Three-index conditions on a few orbitals: GeCl₂ with Ge–Cl at 4.4 Å, (8e, 7o)

The model geometry is C2v, with these bond lengths in Å: each Ge–Cl 2.19. Angle: Cl1–Ge–Cl2 100°. From there Ge–Cl1 and Ge–Cl2 are set to 4.4 Å, the pieces moving rigidly. H is the Coulomb Hamiltonian of 8 electrons in the 7 natural orbitals of a ¹A₁ CASSCF/def2-SVP solution, with 29 inner orbitals (14 a₁, 2 a₂, 4 b₁, 9 b₂) kept full. This finite model is defined by its integrals in double precision, and its lower bounds say nothing about the continuum.

Orbitals (C2v labels; main atomic weights):
1 (a₂), 2 (b₁): nonbonding π; Cl 3p 100%
3 (b₂), 4 (a₁): σ(Ge–Cl); Cl 3p 74%, Ge 4p 26%
5 (a₁), 6 (b₂): σ*(Ge–Cl); Ge 4p 74%, Cl 3p 26%
7 (b₁): Ge 4pπ

The determinant Φ with occupations |2222000⟩ lies at −2993.4789 hartree. E is H's lowest singlet eigenvalue, in millihartree (mEh) from there, and −E will be called the correlation energy. On which orbitals must T1 and T2′ be imposed to mend the DQG lower bound?

Energy bounds are rounded outwards (lower ones down, upper ones up). The gaps and percentages that follow come from the printed numbers.

⟨H⟩ is linear in the one- and two-electron density matrices (the moments), so its minimum under conditions that every state obeys is a lower bound, here certified in interval arithmetic. The minimizing moments are called the optimum. With annihilators a, occupations n = a†a and their total N, ⟨B†B⟩ ≥ 0 for any linear combination B of monomials aa (D), a†a† (Q) or a†a (G). For aaa (T1) or a†aa (T2), the three-electron terms cancel in ⟨B†B + BB†⟩ ≥ 0. T2′ is ⟨B†B + CC†⟩ ≥ 0, where C is of type a†aa and B adds single annihilators to it. The moments are spin-invariant, and obey the sum rules ⟨X(N − 8)⟩ = ⟨XS_z⟩ = 0 for X = 1 or a†a.

Full CI (136 ¹A₁ functions) gives a state Ψ with the leading weights |2222000⟩ 0.213, |2211110⟩ 0.194, |2220200⟩ 0.096, |2202020⟩ 0.088, |2221100⟩ 0.061, |2200220⟩ 0.056 and occupations 1.909, 1.907, 1.247, 1.227, 0.776, 0.750, 0.185. With such a weight, Φ may lie well above the Hartree–Fock determinant, which would make relative gaps look smaller. Another singlet lies only about 3.2 mEh higher, so an optimum may resemble a mixture of states more than Ψ. Ψ proves E ≤ −211.679 and is numerically exact, so a lower bound's gap to that is its own slack. DQG gives E ≥ −213.70 in 0.2 s, a gap of 2.021 mEh, or 0.95% of the correlation energy.

Restricted to k orbitals, T1 and T2′ are matrices with one row for each operator, or k(2k² − k + 1) spin-adapted rows. The DQG optimum, with (uncertified) occupations 1.884, 1.885, 1.305, 1.286, 0.736, 0.706, 0.199, violates them by over 10⁻⁵ on 3 of the 21 pairs, 15 of the 35 triples and 27 of the 35 quadruples of orbitals. An eigenvalue is the least value of a condition's mean square over B with coefficients of norm 1. Each line below adds the conditions on one of the most violated sets to DQG, or on all sets of a size at once, as separate matrices.
orbitals | rows | lowest eigenvalue | E ≥ | DQG gap closed
{4,5} | 14 | −0.0053 | −213.70 | 0%
{3,6} | 14 | −0.0032 | −213.70 | 0%
{4,5,6} | 48 | −0.026 | −213.679 | 1.0%
{3,5,6} | 48 | −0.024 | −213.676 | 1.2%
{3,4,5} | 48 | −0.019 | −213.69 | 0.5%
{3,4,5,6} | 116 | −0.11 | −213.170 | 26%
{2,3,4,5} | 116 | −0.029 | −213.69 | 0.5%
{1,3,4,5} | 116 | −0.027 | −213.69 | 0.5%
{2,4,5,6} | 116 | −0.026 | −213.678 | 1.1%
all pairs | 294 | – | −213.70 | 0%
all triples | 1680 | – | −213.664 | 1.8%
all quadruples | 4060 | – | −213.148 | 27%

Now grow the best of those quadruples, 3, 4 [σ(Ge–Cl)] and 5, 6 [σ*(Ge–Cl)], by adding each time the orbital that exposes the lowest eigenvalue. The DQG optimum violates T1 on the set. Take B₁ = a₆↑a₅↑a₃↓ and B₂ = a₅↓a₅↑a₄↑ (braces are anticommutators).
rounded mean of | Ψ | DQG
{B₁†, B₁} = n₃↓n₅↑n₆↑ + (1−n₃↓)(1−n₅↑)(1−n₆↑) = 1 − n₃↓ − n₅↑ − n₆↑ + n₃↓n₅↑ + n₃↓n₆↑ + n₅↑n₆↑ | 0.125 | 0.069
{B₂†, B₂} = n₄↑n₅↑n₅↓ + (1−n₄↑)(1−n₅↑)(1−n₅↓) | 0.024 | −0.005
{B₁†, B₂} = [n₅↑ + (1−n₅↑)]a†₃↓a†₆↑a₅↓a₄↑ = a†₃↓a†₆↑a₅↓a₄↑ | −0.022 | −0.050
The last column's −0.005 for B₂ is already impossible, and the cross term makes it worse. For B = B₁ + B₂, ⟨B†B + BB†⟩ = 0.069 − 0.005 − 2×0.050 = −0.036, against 0.105 in Ψ.
The DQG optimum violates T2′ on the set. Take B₁ = a†₆↓a₆↑a₅↑ and B₂ = a†₄↓a₆↑a₃↑.
rounded mean of | Ψ | DQG
{B₁†, B₁} = n₅↑n₆↑(1−n₆↓) + (1−n₅↑)(1−n₆↑)n₆↓ = n₆↓ + n₅↑n₆↑ − n₅↑n₆↓ − n₆↑n₆↓ | 0.130 | 0.076
{B₂†, B₂} = n₃↑(1−n₄↓)n₆↑ + (1−n₃↑)n₄↓(1−n₆↑) | 0.031 | −0.002
{B₁†, B₂} = [n₆↑ + (1−n₆↑)]a†₄↓a†₅↑a₆↓a₃↑ = a†₄↓a†₅↑a₆↓a₃↑ | −0.022 | −0.050
The last column's −0.002 for B₂ is already impossible, and the cross term makes it worse. For B = B₁ + 2B₂, ⟨B†B + BB†⟩ = 0.076 − 4×0.002 − 4×0.050 = −0.132, against 0.166 in Ψ. With 116 rows on {3,4,5,6} (0.3 s), E ≥ −213.170: 26% of the DQG gap is closed.

Adding orbital 1, 2 or 7 would expose an eigenvalue of −0.0020, −0.0039 or −0.012, so 7 [Ge 4pπ] is next. With 230 rows on {3,4,5,6,7} (0.4 s), E ≥ −213.103: 30% of the DQG gap is closed.

Adding orbital 1 or 2 would expose an eigenvalue of −0.017 or −0.015, so 1 [nonbonding π] is next. The previous optimum violates T1 on the enlarged set. Take B₁ = a₇↑a₆↑a₁↑ and B₂ = a₆↑a₅↑a₃↑.
rounded mean of | Ψ | optimum
{B₁†, B₁} = n₁↑n₆↑n₇↑ + (1−n₁↑)(1−n₆↑)(1−n₇↑) = 1 − n₁↑ − n₆↑ − n₇↑ + n₁↑n₆↑ + n₁↑n₇↑ + n₆↑n₇↑ | 0.0194 | 0.0258
{B₂†, B₂} = n₃↑n₅↑n₆↑ + (1−n₃↑)(1−n₅↑)(1−n₆↑) | 0.0061 | 0.0000
{B₁†, B₂} = −[n₆↑ + (1−n₆↑)]a†₁↑a†₇↑a₅↑a₃↑ = −a†₁↑a†₇↑a₅↑a₃↑ | 0.0001 | 0.0048
In the last column B₂ has a mean square of about zero, which by Cauchy–Schwarz leaves no room for such a cross term. For B = B₁ − 4B₂, ⟨B†B + BB†⟩ = 0.0258 + 16×0.0000 − 8×0.0048 = −0.0126, against 0.1162 in Ψ. With 402 rows on {1,3,4,5,6,7} (0.7 s), E ≥ −212.930: 38% of the DQG gap is closed.

Orbital 2 [nonbonding π] comes last. The previous optimum violates T1 on the enlarged set. Take B₁ = a₇↓a₂↑a₁↑ and B₂ = a₇↓a₇↑a₁↑.
rounded mean of | Ψ | optimum
{B₁†, B₁} = n₁↑n₂↑n₇↓ + (1−n₁↑)(1−n₂↑)(1−n₇↓) = 1 − n₁↑ − n₂↑ − n₇↓ + n₁↑n₂↑ + n₁↑n₇↓ + n₂↑n₇↓ | 0.0791 | 0.1492
{B₂†, B₂} = n₁↑n₇↑n₇↓ + (1−n₁↑)(1−n₇↑)(1−n₇↓) | 0.0006 | 0.0001
{B₁†, B₂} = [n₁↑n₇↓ − (1−n₁↑)(1−n₇↓)]a†₂↑a₇↑ = −(1 − n₁↑ − n₇↓)a†₂↑a₇↑ | 0.0063 | 0.0155
In the last column the cross term's size exceeds the Cauchy–Schwarz limit √(0.1492×0.0001) = 0.0039. For B = B₁ − 6B₂, ⟨B†B + BB†⟩ = 0.1492 + 36×0.0001 − 12×0.0155 = −0.0332, against 0.0251 in Ψ.
The previous optimum violates T2′ on the enlarged set. Take B₁ = a†₅↓a₂↑a₁↑, B₂ = a†₄↓a₂↑a₁↑, B₃ = a†₅↓a₇↑a₁↑ and B₄ = a†₆↓a₇↑a₂↑.
rounded mean of | Ψ | optimum
{B₁†, B₁} = n₁↑n₂↑(1−n₅↓) + (1−n₁↑)(1−n₂↑)n₅↓ = n₅↓ + n₁↑n₂↑ − n₁↑n₅↓ − n₂↑n₅↓ | 0.54560 | 0.52815
{B₂†, B₂} = n₁↑n₂↑(1−n₄↓) + (1−n₁↑)(1−n₂↑)n₄↓ | 0.35458 | 0.31246
{B₃†, B₃} = n₁↑(1−n₅↓)n₇↑ + (1−n₁↑)n₅↓(1−n₇↑) | 0.03334 | 0.04898
{B₄†, B₄} = n₂↑(1−n₆↓)n₇↑ + (1−n₂↑)n₆↓(1−n₇↑) | 0.03340 | 0.04695
{B₁†, B₂} = −[n₁↑n₂↑ − (1−n₁↑)(1−n₂↑)]a†₄↓a₅↓ = (1 − n₁↑ − n₂↑)a†₄↓a₅↓ | 0.02846 | 0.02331
{B₁†, B₃} = [n₁↑(1−n₅↓) − (1−n₁↑)n₅↓]a†₂↑a₇↑ = (n₁↑ − n₅↓)a†₂↑a₇↑ | −0.03617 | −0.06657
{B₁†, B₄} = −[n₂↑ + (1−n₂↑)]a†₁↑a†₆↓a₇↑a₅↓ = −a†₁↑a†₆↓a₇↑a₅↓ | −0.03237 | −0.05172
{B₂†, B₃} = [n₁↑ + (1−n₁↑)]a†₂↑a†₅↓a₇↑a₄↓ = a†₂↑a†₅↓a₇↑a₄↓ | −0.04199 | −0.07237
{B₂†, B₄} = −[n₂↑ + (1−n₂↑)]a†₁↑a†₆↓a₇↑a₄↓ = −a†₁↑a†₆↓a₇↑a₄↓ | −0.04675 | −0.06532
{B₃†, B₄} = −[n₇↑ + (1−n₇↑)]a†₁↑a†₆↓a₅↓a₂↑ = −a†₁↑a†₆↓a₅↓a₂↑ | −0.00159 | −0.00725
For B = B₁ + 2B₂ + 5B₃ + 5B₄, the last column gives ⟨B†B + BB†⟩ = 0.52815 + 4×0.31246 + 25×0.04898 + 25×0.04695 + 4×0.02331 − 10×0.06657 − 10×0.05172 − 20×0.07237 − 20×0.06532 − 50×0.00725 = −0.02972, against 1.20656 in Ψ. With 644 rows on {1,2,3,4,5,6,7} (1.3 s), E ≥ −212.153: 77% of the DQG gap is closed, and 0.474 mEh (0.22% of the correlation energy) is left.

Leaving one orbital out loses part of the full gain, from DQG to T1 and T2′ on all orbitals:
orbital | occupation in Ψ | E ≥ | share of the full gain lost
1 [nonbonding π] | 1.909 | −212.884 | 47%
2 [nonbonding π] | 1.907 | −212.930 | 50%
3 [σ(Ge–Cl)] | 1.247 | −213.505 | 87%
4 [σ(Ge–Cl)] | 1.227 | −213.485 | 86%
5 [σ*(Ge–Cl)] | 0.776 | −213.443 | 83%
6 [σ*(Ge–Cl)] | 0.750 | −213.484 | 86%
7 [Ge 4pπ] | 0.185 | −212.903 | 48%